Energy bounds for the spin-1 Heisenberg chain with random bonds

An infinite chain has spins Sₙ of length 1 (ħ = 1). A bond of type A adds 0.5 Sₙ·Sₙ₊₁ to H, and one of type B adds Sₙ·Sₙ₊₁. Each bond is independently A with probability 2/3. Bound the ground-state energy per site, e.

Bounds are rounded outwards (lower ones down, upper ones up). Gaps and percentages come from the printed numbers.

Share each term equally among the windows of three spins that hold it. H is the sum of the windows' operators, so e is at least the mean of their lowest levels.

bonds | frequency | operator | lowest level
AA | 4/9 | 0.25 S₁·S₂ + 0.25 S₂·S₃ | −0.75
AB | 2/9 | 0.25 S₁·S₂ + 0.5 S₂·S₃ | −(2 + √7)/4 ≈ −1.1614
BA | 2/9 | 0.5 S₁·S₂ + 0.25 S₂·S₃ | −(2 + √7)/4 ≈ −1.1614
BB | 1/9 | 0.5 S₁·S₂ + 0.5 S₂·S₃ | −1.5

So e ≥ −1.0162.

From above, cut the chain into blocks in symmetrized ground states, so that cut bonds average to zero. For example, open blocks have ground energies −1.000 for A, −2.000 for B, −2.323 for AAA, −3.229 for AAB, −3.000 for ABA, −3.792 for ABB, −4.175 for BAB and −4.646 for BBB. Cuts chosen from left to right, each after seeing the bonds of the longest allowed block and the next bond, give e ≤ −0.69999 for blocks of up to 2 spins, −0.823 for 4, −0.863 for 6 and −0.882 for 8.

In the optimized lower bounds below, each window may pass to the next any operator on their common spins, which can beat the shares printed above. A gap is the distance to −0.882, as a fraction of |e| ≈ 0.882.

spins | words | equal shares | gap | optimized | gap | time
3 | 4 | −1.0162 | 15% | −1.0162 | 15% | 0.2 s
4 | 8 | −1.045 | 18% | −1.012 | 15% | 0.7 s
5 | 16 | −0.987 | 12% | −0.970 | 10% | 3 s

Hence −0.970 ≤ e ≤ −0.882. The lower bound comes from the optimized windows of five spins in this table, by a separate certificate that is not printed. As an uncertified estimate, a matrix-product state on a typical sample of 1500 bonds has −0.944 per site, which suggests that roughly 70% of this gap is the upper bound's.